Ground state of a quantum tree with three Dirichlet ends

The wires are BD of length 1; BC, CE, EO of length 2; AB, CF, EG, GH, HI, GO, HO of length 4. On each, the Hamiltonian is −d²/dx². At an end marked O, ψ = 0. At the vertices A to I, ψ is continuous and its outgoing slopes add up to zero. Bound the lowest level λ₁.

Bounds are rounded outwards (lower ones down, upper ones up), and the tabulated energies are rounded up. Gaps come from the printed bounds.

The total length is 35, and cutting AB, BC, BD, CE, CF or HI would isolate a part from O, so rearrangement onto an interval with one free end gives λ₁ ≥ π²/4900 ≥ 0.00201.

The torsion function w solves −w″ = 1. Its vertex values, named after the vertices, obey Σ(own − neighbour's)/ℓ = Σℓ/2, summed over a vertex's wires, of lengths ℓ:

A − B = 8
−A + 7B − 2C − 4D = 14
−2B + 5C − 2E − F = 16
−2B + 2D = 1
−2C + 5E − G = 16
−C + F = 8
−E + 3G − H = 24
−G + 3H − I = 24
−H + I = 8

So (A, B, C, D, E, F, G, H, I) = (1944, 1736, 1424, 1749, 800, 1632, 736, 784, 992)/26.

wire | ℓ | w, with x from the first end | maximum | ∫w | ∫w²
AB | 4 | 972/13 − x²/2 | 972/13 at A | 11248/39 | 20817.9
BC | 2 | 868/13 − 5x − x²/2 | 868/13 at B | 4766/39 | 7491.1
BD | 1 | 868/13 + x − x²/2 | 1749/26 at D | 2617/39 | 4502.8
CE | 2 | 712/13 − 11x − x²/2 | 712/13 at C | 3362/39 | 3811.7
CF | 4 | 712/13 + 4x − x²/2 | 816/13 at F | 9376/39 | 14472.0
EG | 4 | 400/13 + 18x/13 − x²/2 | 31.73 at x = 18/13 | 4816/39 | 3815.7
GH | 4 | 368/13 + 32x/13 − x²/2 | 31.34 at x = 32/13 | 4768/39 | 3739.2
HI | 4 | 392/13 + 4x − x²/2 | 496/13 at I | 5536/39 | 5060.1
EO | 2 | 400/13 − 187x/13 − x²/2 | 400/13 at E | 1226/39 | 651.9
GO | 4 | 368/13 − 66x/13 − x²/2 | 368/13 at G | 2416/39 | 1227.9
HO | 4 | 392/13 − 72x/13 − x²/2 | 392/13 at H | 2560/39 | 1381.7

For a positive function, the least value of −w″/w is a lower bound (Barta), so λ₁ ≥ 1/max w ≥ 0.01337. As a trial state, w gives λ₁ ≤ ∫w/∫w² ≈ 1351/66972, at most 0.02018.

Grounding one more vertex (ψ = 0 there) gives a lowest level of at most λ₂. The new torsion function peaks at 1108/31 for A, 310/9 for B, 768/23 for C, 34.99 for D, 44 for E, 2220/49 for F, 196/3 for G, 71 for H and 1532/21 for I. With C grounded it has A = 20, B = 12, D = 25/2, E = 160/23, F = 8, G = 432/23, H = 584/23, I = 768/23 and peaks at I, so Barta gives λ₂ ≥ 0.0299.

With more digits, the energy of w is 1351.05/66972.1 ≈ 0.0201733, and its variance is 35/66972.1 − 0.0201733² ≈ 0.0001156. Temple's bound is 0.0201733 − 0.0001156/(0.0299 − 0.0201733), so λ₁ ≥ 0.00828, no better than Barta's 0.01337. Each further step solves −v″ = w and replaces w by v. The table gives its energy and variance, and Temple's bound both with λ₂ ≥ 0.0299 and with λ₂ ≥ 0.043, which an exact count of levels proves.

step | upper | variance | lower, with 0.0299 | with 0.043 | smaller gap/upper | time so far
1 | 0.020174 | 0.0001156 | 0.00828 | 0.01510 | 25% | <1 ms
2 | 0.0182857 | 9.78×10⁻⁶ | 0.01744 | 0.01788 | 2.2% | 2 ms
3 | 0.017973 | 1.652×10⁻⁶ | 0.017834 | 0.017906 | 0.37% | 3 ms
4 | 0.017919 | 2.9×10⁻⁷ | 0.017894 | 0.017907 | 0.067% | 5 ms